An exciton in a polarizable monolayer in a magnetic field

The Rytova–Keldysh attraction with screening length r₀ = 1 is v = ∫₀^∞ e^(−t) dt/√(r² + t²). In excitonic units the relative motion in the continuum plane has H = −½∇² + V, with V = −v + 0.0000125r² for equal masses and zero pseudomomentum in a field B = 0.01. Enclose E, the lowest level with angular momentum m = 0.

Bounds are rounded outwards (lower ones down, upper ones up), and coefficients so as to lower each tangent and raise the parabola. Gaps and percentages come from the printed numbers.

Near 0, v ≈ ln(1.123/r) + r, and far out v ≈ 1/r − 1/r³. Since V ≥ −1/r, the Coulomb level with no nodes, n = 1/2, gives E ≥ −1²/(2·0.5²) = −2. V is convex in 1/r, so it lies above its tangent at r = 0.61, −0.396 − 0.3993/r. Hence E ≥ −0.396 − 0.3993²/(2·0.5²) ≥ −0.715. V is concave in r², so it lies below the parabola −0.775 + 0.0974r² that touches at r = 1.5. Its frequency is ω = √0.1948, so E ≤ −0.775 + ω ≤ −0.333.

The positive function ψ = (r + 0.53)^(0.4717) exp(−1.04r) has
  Hψ/ψ = V − 0.5408 + 0.075/r + 0.935568/(r + 0.53) + 0.124599555/(r + 0.53)².
Interval arithmetic shows that this exceeds −0.558 everywhere, so by Barta's theorem E does too.
Some values, each from the unrounded v:
r | r·v | V | tangent | parabola | Hψ/ψ
0.04 | 0.135 | −3.37 | −10.4 | −0.775 | −0.0140
0.1 | 0.251 | −2.51 | −4.39 | −0.774 | −0.502
0.3 | 0.470 | −1.57 | −1.73 | −0.766 | −0.548
0.6 | 0.637 | −1.06 | −1.06 | −0.740 | −0.551
0.9 | 0.731 | −0.813 | −0.840 | −0.696 | −0.555
1 | 0.755 | −0.755 | −0.795 | −0.678 | −0.556
2 | 0.881 | −0.441 | −0.596 | −0.385 | −0.555
3 | 0.930 | −0.310 | −0.529 | 0.102 | −0.551
6 | 0.977 | −0.162 | −0.463 | 2.73 | −0.544

Temple's E ≥ ⟨H⟩ − variance/(ρ − ⟨H⟩) needs a floor ρ under all but one level of m = 0. The tangent at r = 2.7, with n = 3/2, gives −0.0407 − 0.8095²/(2·1.5²) ≥ −0.1864. That is used as ρ. The trial φ = (1 + 1.3r)exp(−1.3r) has Hφ = (1.69 − 1.0985r)exp(−1.3r) + Vφ, so ⟨H⟩ ≈ 0.28167 − 0.82911 + 0.00002 = −0.54742, the first term being kinetic, with variance 0.0131. Subtracting 0.0131/0.361 gives E ≥ −0.584.

Lehmann's and Ritz's bounds from (1 + αr)exp(−αr), with a geometric sequence of α chosen afresh in each row. The moments (uncertified) are Ritz's, and the variance is that of the mixture with the highest Temple bound. Gaps are relative to the last ⟨v⟩.
functions | first α | ratio | ⟨r⟩ | ⟨v⟩ | variance | lower | upper | gap/⟨v⟩ | seconds, given the α
1 | 1.3 | – | 1.20 | 0.829 | 0.013 | −0.584 | −0.547 | 0.045 | 0.05
2 | 1.2 | 3 | 1.25 | 0.814 | 0.0015 | −0.5535 | −0.5494 | 0.0050 | 0.03
3 | 1.2 | 3 | 1.26 | 0.814 | 5.0e-4 | −0.5508 | −0.5494 | 0.0017 | 0.03
5 | 0.4 | 3 | 1.26 | 0.812 | 3.1e-4 | −0.55004 | −0.54944 | 7.4e-4 | 0.05
8 | 0.6 | 2 | 1.26 | 0.814 | 9.7e-6 | −0.549527 | −0.549506 | 2.6e-5 | 0.2
12 | 0.3 | 2 | 1.26 | 0.814 | 1.8e-6 | −0.5495149 | −0.5495105 | 5.4e-6 | 0.09
17 | 0.5 | 1.5 | 1.26 | 0.814 | 1.3e-7 | −0.54951315 | −0.54951279 | 4.4e-7 | 0.1

So −0.54951315 ≤ E ≤ −0.54951279. Half of the variance comes from r < 0.074 with one function, and from r < 2.7e-4 with 17. Relative to ⟨v⟩, the earlier lower bounds fall short of the best upper one by 178% (Coulomb), 20% (tangent) and 1.0% (Barta).

Some low levels:
m, level | tangent | parabola | lower | upper
0, 1 | −0.715 | −0.333 | −0.54952 | −0.54951
1, 1 | −0.1864 | −0.1148 | −0.17279 | −0.17278
0, 2 | −0.1864 | −0.0532 | −0.13281 | −0.13278
2, 1 | −0.0764 | −0.0532 | −0.07428 | −0.07427
1, 2 | −0.0764 | −0.0279 | −0.06789 | −0.06788
0, 3 | −0.0764 | −0.0135 | −0.05621 | −0.05607
So 2p lies at least 0.0399 below 2s.